Closed-form bounds for a C₁₁H₁₁ radical with one hexagon in the Hubbard model

The molecule is C₁₁H₁₁, with the SMILES [CH2]C=CC=Cc1ccccc1. Its 11 carbons, numbered in that order, have one π orbital each, and the 11 bonds are 1–2–…–11 and 6–11. The Hamiltonian is H = −t Σ hᵢⱼ + U Σ nᵢ↑nᵢ↓, where hᵢⱼ = Σσ (c†ᵢσ cⱼσ + h.c.) hops along a bond. Here t = 1 and U = 1, so energies are in units of t.

We bracket E₀, the lowest energy of this finite lattice model with 11 π electrons, from the bond graph and its spectrum. Working figures are rounded, while bounds come from interval arithmetic.

Bounds are rounded outwards (lower ones down, upper ones up), and working figures to the nearest. Gaps and percentages come from the printed bounds.

The graph is bipartite, with the six atoms 1, 3, 5, 7, 9 and 11 on one sublattice and five on the other, so by Lieb's theorem the ground state has spin 1/2. Its adjacency matrix A has one zero eigenvalue, and the others are ±x, where y = x² solves y⁵ − 11y⁴ + 43y³ − 74y² + 56y − 15 = 0. So x = 2.1566, 1.7321, 1.3138, 1 and 0.7892. Dropping the repulsion gives E₀ ≥ −2Σx ≥ −13.984.

Langer and Mattis's bound splits H − 2.75 by spin, into two copies of Tσ + 0.25Σsᵢ(nᵢσ − ½), where Tσ is one spin's hopping and sᵢ = 2nᵢ,−σ − 1 = ±1 is conserved. With s the diagonal matrix of those signs, each is at least −½tr√(A² + 0.0625 − 0.25(As + sA)). Changing sign on one sublattice reverses only the last term, so by concavity it can be dropped:
E₀ ≥ 2.75 − tr√(A² + 0.0625) ≈ 2.75 − 2(2.1710 + 1.7500 + 1.3374 + 1.0308 + 0.8279) − 0.25 = −11.7342, and the certified bound is E₀ ≥ −11.735.

Counting closed walks avoids the eigenvalues. From tr A² = 22, Jensen's inequality gives E₀ ≥ 2.75 − 11√(2 + 0.0625) ≥ −13.048. The graph has 11 bonds, 12 two-bond paths, 13 three-bond paths, one three-armed star and one 6-cycle, so tr A⁴ = 2×11 + 4×12 = 70 and tr A⁶ = 2×11 + 12×12 + 6×13 + 12×1 + 12×1 = 268. The Gauss rule with these moments of y = x² has nodes at the roots of 143y² − 704y + 498, 0.856 and 4.067, with weights 7.081 and 3.919. It can only overestimate √(y + 0.0625), whose fourth derivative is negative, so E₀ ≥ −12.001, which recovers 80% of the 1.313 that Jensen lost.

For upper bounds, let the two spins fill the negative levels of −A with opposite staggered potentials ±Δ. At Δ = 0.05, with ω = √(x² + Δ²), each eigenvalue ±x contributes −x²/ω to the hopping energy and Δ/ω to the total staggered moment.

x | eigenvalues | ω | x²/ω | Δ/ω
2.1566 | 2 | 2.1572 | 2.1560 | 0.0232
1.7321 | 2 | 1.7328 | 1.7314 | 0.0289
1.3138 | 2 | 1.3148 | 1.3128 | 0.0380
1.0000 | 2 | 1.0012 | 0.9988 | 0.0499
0.7892 | 2 | 0.7908 | 0.7876 | 0.0632
0.0000 | 1 | 0.0500 | 0.0000 | 1.0000

The hopping energy is −13.9732, and the moment per atom is m = 0.12785. Each atom's double occupancy is (1 − mᵢ²)/4, and uneven moments only lower the total, so this spin-density wave's repulsion is at most 2.75(1 − m²) ≈ 2.7050, and E₀ ≤ −11.268. A self-consistent unrestricted determinant reaches −11.304, with |n↑ − n↓| = 0.36 (1), 0.32 (3), 0.31 (5), 0.09 (2), 0.08 (4, 7, 9, 11), 0.03 (6) and 0.02 (8, 10) on the atoms in brackets.

A product of singlets puts the six-electron ground state on the hexagon {6, 7, 8, 9, 10, 11} (at most −6.6011) and the two-electron one on 2–3 and 4–5 (0.5 − √4.25 = −1.5616 each), and leaves one electron on atom 1. The other three bonds average to zero, so E₀ ≤ −9.724.

With the unrestricted determinant, −11.735 ≤ E₀ ≤ −11.304, a gap of 3.8% of that state's binding energy from separate atoms. The ground state is also a trial state at any other U′, with energy E₀ + (U′ − 1)D, where D = Σ⟨nᵢ↑nᵢ↓⟩. Langer and Mattis's bound is −13.984 at U′ = 0 and −9.206 at U′ = 2.5, so (−9.206 + 11.304)/1.5 ≤ D ≤ (−11.304 + 13.984)/1. The mean double occupancy D/11 therefore lies between 0.127 and 0.244.